A ring of 25 squares around 1/3 of a flux quantum

· A B C D E
F G H I J ·
K L ○ ○ M ·
N O P Q R ·
S T U V W ·
X Y · · · ·

A flux f = 1/3 threads the hole ○, and the lettered unit squares are field-free, with Neumann walls. Bound the lowest eigenvalue λ₁ of the continuum magnetic Laplacian.

Bounds, including those on the difference between two levels, are rounded outwards (lower ones down, upper ones up). Gaps and that difference come from the printed bounds.

For an upper bound, let ψ have constant modulus, and let its phase change only across the strips from the hole to the outside: M of length 1; BH, CI, KL, PU and QV of length 2. They add like resistors, to Σ1/length = 7/2, so λ₁ ≤ (2π/3)²/(25×7/2) ≤ 0.0502.

From below, split ψ into its means on the squares and a remainder, which costs at least π². That gives 1/λ₁ ≤ 1/a + 1/π², where a is the lowest level of the squares' graph Laplacian, with the phase 2π/3 on OP and TU. Less 0.0241, that matrix has these Gaussian pivots:

square | neighbours | diagonal | pivot
A | B G | 1.9759 | 1.976
B | A C H | 2.9759 | 2.470
C | B D I | 2.9759 | 2.571
D | C E J | 2.9759 | 2.587
E | D | 0.9759 | 0.589
F | G K | 1.9759 | 1.976
G | A F H L | 3.9759 | 2.840
H | B G I | 2.9759 | 1.945
I | C H J | 2.9759 | 1.696
J | D I M | 2.9759 | 1.285
K | F L N | 2.9759 | 2.322
L | G K O | 2.9759 | 1.682
M | J R | 1.9759 | 1.141
N | K O S | 2.9759 | 2.343
O | L N P T | 3.9759 | 2.574
P | O Q U | 2.9759 | 2.587
Q | P R V | 2.9759 | 2.589
R | M Q W | 2.9759 | 1.697
S | N T X | 2.9759 | 2.391
T | O S U Y | 3.9759 | 2.843
U | P T V | 2.9759 | 1.987
V | Q U W | 2.9759 | 1.762
W | R V | 1.9759 | 0.459
X | S Y | 1.9759 | 1.347
Y | T X | 1.9759 | 0.00096

All 25 are positive, so a > 0.0241 and λ₁ ≥ 0.0240. On Crouzeix–Raviart triangles of diameter h:

h | edges | Liu's bound | linear Ritz | gap/Ritz | time
1 | 165 | 0.0258 | 0.0311 | 17% | 30 ms
1/2 | 630 | 0.0272 | 0.0294 | 7.5% | 40 ms
1/4 | 2460 | 0.02781 | 0.02865 | 2.9% | 60 ms
1/8 | 9720 | 0.02805 | 0.02839 | 1.2% | 0.3 s

Given Liu's bound on a higher level, Lehmann–Goerisch with quartic elements encloses two.

f | graph bound | given | λ₁ | λ₂ | strips' bound
1/10 | 0.00227 | λ₃ ≥ 0.342 | 0.002663 to 0.002664 | 0.1790 to 0.1791 | 2π²/4375 ≤ 0.00452
1/5 | 0.00901 | λ₃ ≥ 0.367 | 0.01053 to 0.01054 | 0.1552 to 0.1553 | 8π²/4375 ≤ 0.0181
3/10 | 0.0197 | λ₃ ≥ 0.395 | 0.02314 to 0.02315 | 0.1271 to 0.1272 | 18π²/4375 ≤ 0.0407
1/3 | 0.0240 | λ₃ ≥ 0.404 | 0.02821 to 0.02822 | 0.1179 to 0.1180 | 8π²/1575 ≤ 0.0502
2/5 | 0.0331 | λ₃ ≥ 0.421 | 0.03897 to 0.03898 | 0.1009 to 0.1010 | 32π²/4375 ≤ 0.0722
9/20 | 0.0392 | λ₃ ≥ 0.429 | 0.04624 to 0.04626 | 0.09092 to 0.09094 | 81π²/8750 ≤ 0.0914
1/2 | 0.0420 | λ₃ ≥ 0.433 | 0.04959 to 0.04960 | 0.08666 to 0.08667 | 2π²/175 ≤ 0.113

At f = 1/2 they avoid crossing by 0.0370 to 0.0371, and the lower quartic state has these probabilities, in percent and uncertified:

  · 4.1 3.1 2.0 1.3 1.3
5.6 4.7 3.2 1.6 0.6   ·
6.0 5.6   ○   ○ 0.2   ·
6.6 6.0 4.7 2.9 1.5   ·
7.0 6.4 5.0 3.5 2.6   ·
7.4 7.1   ·   ·   ·   ·